Freezing one spin at a time: a lower bound for the dianion of tetradecaheptaene in the Hubbard model

The neutral parent is C₁₄H₁₆, with the SMILES C=CC=CC=CC=CC=CC=CC=C. Its 14 carbons, numbered in that order, have one π orbital each, and the 13 bonds are 1–2–…–14. The Hamiltonian is H = −t Σ hᵢⱼ + U Σ nᵢ↑nᵢ↓, where hᵢⱼ = Σσ (c†ᵢσ cⱼσ + h.c.) hops along a bond. Here t = 1 and U = 4, so energies are in units of t.

We bound E₀, the lowest energy of this finite lattice model with 16 π electrons, from below using only 14×14 matrices.

Bounds are rounded outwards (lower ones down, upper ones up), unless marked “about”. Gaps and percentages come from the printed numbers.

The Hückel levels are ±1.9563, ±1.8271, ±1.6180, ±1.3383, ±1, ±0.6180 and ±0.2091, so 16 free electrons close a shell below a gap of 0.4089. Minimizing the one-body part and the interaction separately gives about −8.72. From above, the best determinant found, which breaks spin symmetry with |n↑ − n↓| up to 0.86, gives 0.231 and a matrix-product state of bond dimension 200 gives E₀ ≤ −1.864, a correlation energy of 2.095.

Every multiplet has a state with eight electrons of each spin. Write H = H↑ + H↓, where H↑ has the up spins' one-body terms and half of the interaction. The down electrons don't move in H↑ (a Falicov–Kimball model), so its minimum is found by freezing them on eight atoms, raising those by 2, and filling the lowest eight levels. H↓ has the same minimum. There are 3,003 patterns, in 1,519 symmetry classes, and all were bounded in interval arithmetic in 0.1 s. These are the lowest eight and the highest two. A bond is cut if just one of its ends holds a frozen electron.

frozen on | equivalent patterns | bonds cut | moving electrons there | energy ≥
{2, 4, 5, 6, 7, 8, 10, 13} | 2 | 8 | 2.81 | −1.4469
{2, 4, 5, 6, 8, 10, 11, 13} | 2 | 10 | 2.85 | −1.4314
{2, 3, 4, 5, 6, 8, 11, 13} | 2 | 8 | 2.81 | −1.4309
{2, 4, 5, 6, 7, 8, 11, 13} | 2 | 8 | 2.82 | −1.4303
{2, 3, 4, 6, 7, 8, 10, 13} | 2 | 8 | 2.80 | −1.4292
{2, 4, 5, 6, 8, 9, 11, 13} | 2 | 10 | 2.86 | −1.4288
{2, 3, 4, 5, 6, 8, 10, 13} | 2 | 8 | 2.81 | −1.4283
{2, 4, 5, 6, 8, 9, 10, 13} | 2 | 8 | 2.80 | −1.4281
{1, 2, 3, 4, 5, 6, 13, 14} | 2 | 2 | 3.22 | −0.4440
{1, 2, 3, 4, 11, 12, 13, 14} | 1 | 2 | 3.19 | −0.4144

With {2, 4, 5, 6, 7, 8, 10, 13} frozen, the filled levels are −1.391, −0.932, −0.773, −0.376, −0.215, 0.382, 0.617 and 1.241, and the next is 2.135. Before rounding, the filled levels add up to the table's first energy, so E₀ ≥ 2×(−1.4469) = −2.8938. That closes 85% of the distance from −8.72 to the upper bound and leaves 49% of the correlation energy.

Nothing yet makes the frozen and the moving electrons share one density, as the two spins do at Sᶻ = 0 in any multiplet. Adding Σ wᵢ(nᵢ↑ − nᵢ↓) to H↑ and subtracting it from H↓ leaves H unchanged, and keeps the halves mirror images. A moving electron now pays wᵢ and a frozen one −wᵢ. The table gives mean densities per spin and atom for the pattern above, each rounded on its own, and tuned values of w, with w₁ = 0.

equivalent atoms | frozen | moving | trial state | w
1, 14 | 0 | 0.89 | 0.55 | 0
2, 13 | 1 | 0.22 | 0.55 | −0.13
3, 12 | 0 | 0.85 | 0.59 | −0.08
4, 11 | 1/2 | 0.60 | 0.57 | −0.11
5, 10 | 1 | 0.38 | 0.59 | −0.09
6, 9 | 1/2 | 0.61 | 0.57 | −0.09
7, 8 | 1 | 0.44 | 0.57 | −0.09

lowest patterns now | bonds cut | filled levels' sum ≥ | Σw over the pattern | energy ≥
{1, 3, 5, 6, 8, 9, 10, 12} | 9 | −1.8604 | −0.61 | −1.2504
{1, 3, 6, 7, 8, 9, 10, 12} | 7 | −1.8604 | −0.61 | −1.2504
{1, 3, 5, 6, 7, 8, 10, 12} | 9 | −1.8602 | −0.61 | −1.2502
{1, 2, 3, 4, 6, 9, 12, 14} | 8 | −1.8301 | −0.58 | −1.2501
{1, 3, 4, 6, 8, 9, 10, 12} | 9 | −1.8776 | −0.63 | −1.2476
{1, 2, 3, 6, 8, 9, 10, 12} | 7 | −1.8953 | −0.65 | −1.2453

So E₀ ≥ 2×(−1.2504) = −2.5008, and the gap shrinks by 38%, to 30% of the correlation energy. For other U and electron numbers N the same steps give:

U | N | a lowest pattern at w = 0 | bonds cut | E₀ ≥ | with tuned w | E₀ ≤ (determinant)
−4 | 16 | {1, 3, 5, 7, 8, 10, 12, 14} | 12 | −40.520 | −40.230 | −37.746
0.5 | 16 | {2, 4, 6, 7, 8, 9, 11, 13} | 10 | −14.638 | −14.518 | −14.417
2 | 16 | {2, 4, 6, 7, 8, 9, 11, 13} | 10 | −9.099 | −8.779 | −7.558
8 | 16 | {2, 3, 4, 6, 7, 8, 10, 13} | 8 | 7.205 | 7.540 | 10.887
16 | 16 | {2, 3, 4, 5, 6, 7, 10, 13} | 6 | 24.548 | 24.756 | 27.839
4 | 14 | {1, 3, 5, 7, 9, 11, 13} | 13 | −8.929 | −8.929 | −6.125
4 | 18 | {2, 3, 4, 5, 6, 7, 10, 12, 13} | 6 | 4.075 | 4.385 | 6.933